A bulk donor with Rashba coupling, in a Zeeman field

In effective atomic units, H = ½p² + 0.2(σ_xp_y − σ_yp_x) − σ_z − 1/r, with Pauli matrices σ. Enclose E, the lowest level with J_z = L_z + σ_z/2 = −3/2 and odd parity in z, in the 3D continuum.

Bounds are rounded outwards (lower ones down, upper ones up). Gaps and percentages come from the printed numbers.

Without the attraction, H₀ has the lowest band ½p² − √((0.2p_y)² + (0.2p_x)² + 1²). At its minimum the spin lies along the field, and the energy is E₀ = −1.

Absorbing the coupling into a matrix gauge field costs at most (0.04 + 0.04)/2, so the diamagnetic inequality in z > 0 gives E ≥ −0.125 − 0.04 − 1 = −1.165. Giving 0.48p² to the attraction puts its lowest level in this sector, n = 3, at −(1/18)/0.96. Then the band of H₀ − 0.48p² starts at −1. Together, E ≥ −1.05788. From above, the trial function r² e^(−λr) with nℓ, m, spin = 3d, −1, ↓ has ⟨H⟩ = 0.5λ² − (1/3)λ + 1, and λ = 0.33 gives E ≤ 0.94445.

To prove E ≥ ε, show that H − ε has no negative eigenvalue. For a share t of the kinetic energy, write H − ε = [t(p² + λ²)/2 − 1/r] + W. The bracket is diagonal in the Sturmians, which are Coulomb functions with the common exponent λ and ⟨1/r⟩ = 1. Its entries are tλn − 1, with n = radial nodes + ℓ + 1, so only the first few are negative. If W ≥ 0, then W ≥ WP(PWP)⁻¹PW for any projector P (Aronszajn), and with P on a few Sturmians that leaves a finite matrix. For one function φ, with w = ⟨s, Wφ⟩ on each Sturmian s, the determinant changes sign, so that one negative eigenvalue is lifted, if ⟨φ, Wφ⟩ + Σw²/(tλn − 1) < 0. Sturmians left out of a table have w = 0.

Take t = 0.87, λ = 0.3 and ε = −1.0392. Then the band of H₀ − 0.435p² starts at −1. That is at least ε + tλ²/2 = −1.00005, so W ≥ 0. For the single Sturmian φ with nℓ, m, spin = 3d, −1, ↓,
  Wφ = [0.117/r + 0.9942 + 0.2(σ_xp_y − σ_yp_x) − σ_z]φ.
The table has each operator's element between s and φ at λ = 1. By scaling, w is their sum with the weights 0.9942/0.3 = 3.314, 0.2 and −1/0.3 ≈ −3.3333, plus 0.117 for s = φ.
s (nℓ, m, spin) | overlap | σ_xp_y − σ_yp_x | σ_z | w | tλn − 1 | w²/(tλn − 1)
3d, −1, ↓ | 3 | 0 | −3 | 20.06 | −0.217 | −1854
4d, −1, ↓ | −√6/2 | 0 | √6/2 | −8.141 | 0.044 | 1506
4f, −2, ↑ | 0 | −√6 | 0 | −0.4899 | 0.044 | 5.455
The last column and ⟨φ, Wφ⟩ = 20.06 add up to −320 < 0. That lifts the bracket's only negative entry, so E ≥ −1.0392.

Now P takes all Sturmians with n ≤ N. The upper bound is Rayleigh–Ritz's in the same shells, with its own λ, and both are checked in interval arithmetic.
N | functions | λ | t | lower | upper | gap/binding | seconds, given λ
3 | 1 | 0.3 | 0.87 | −1.04 | 1.0 | 64 | 0.009
4 | 3 | 0.3 | 0.82 | −1.0370 | −1.03197 | 0.16 | 0.009
5 | 6 | 0.3 | 0.71 | −1.03223 | −1.032098 | 0.0041 | 0.009
7 | 15 | 0.3 | 0.71 | −1.0321204 | −1.03211702 | 1.1e-4 | 0.009
9 | 28 | 0.3 | 0.71 | −1.03211735 | −1.032117158 | 6.0e-6 | 0.01
12 | 55 | 0.4 | 0.4 | −1.0321171696 | −1.0321171678 | 5.6e-8 | 0.01
The binding energy obeys 0.0321171678 ≤ E₀ − E ≤ 0.0321171696, and relative gaps use its lower end. The earlier lower bounds fall short of the best upper one by 414% (diamagnetic inequality), 80% (shared kinetic energy) and 22% (one-function projection).

Keeping only the lowest angular momenta, at N = 7 and the same λ, with t searched afresh:
max ℓ | its weight in ψ at N = 12 (uncertified) | lower | upper
2 | 3.9e-4 | −1.04 | 1.0
3 | 0.99941 | −1.0371 | −1.03198
4 | 6.5e-5 | −1.0321233 | −1.0321136
5 | 1.3e-4 | −1.0321217 | −1.03211699

The best Ritz function's moments (uncertified), with the first trial's in brackets, are ⟨1/r⟩ ≈ 0.0643 (0.110), ⟨r⟩ ≈ 17.5 (10.6), ⟨σ_xp_y − σ_yp_x⟩ ≈ −0.00894 (0) and ⟨σ_z⟩ ≈ 0.999 (−1.00).

Varying the Zeeman field:
Zeeman field | E₀ | binding at least | at most
0 | −0.02 | 0.079999 | 0.080001
0.5 | −0.5 | 0.033055 | 0.033056
1 | −1 | 0.032117 | 0.032118
2 | −2 | 0.031675 | 0.031676
4 | −4 | 0.031460 | 0.031461

The sector's lowest level of H + gσ_z is concave in g, and its slope is the mean ⟨σ_z⟩. So the chords between lower bounds at ±g and E ≤ −1.0321171678 enclose that mean.
g | lower at g | lower at −g | mean ≥ | ≤
0.3 | −0.7325103184 | −1.3319109229 | 0.99868 | 0.99932
0.03 | −1.0021450980 | −1.0620909305 | 0.999068 | 0.999126
0.003 | −1.0291198838 | −1.0351144723 | 0.9990946 | 0.9991015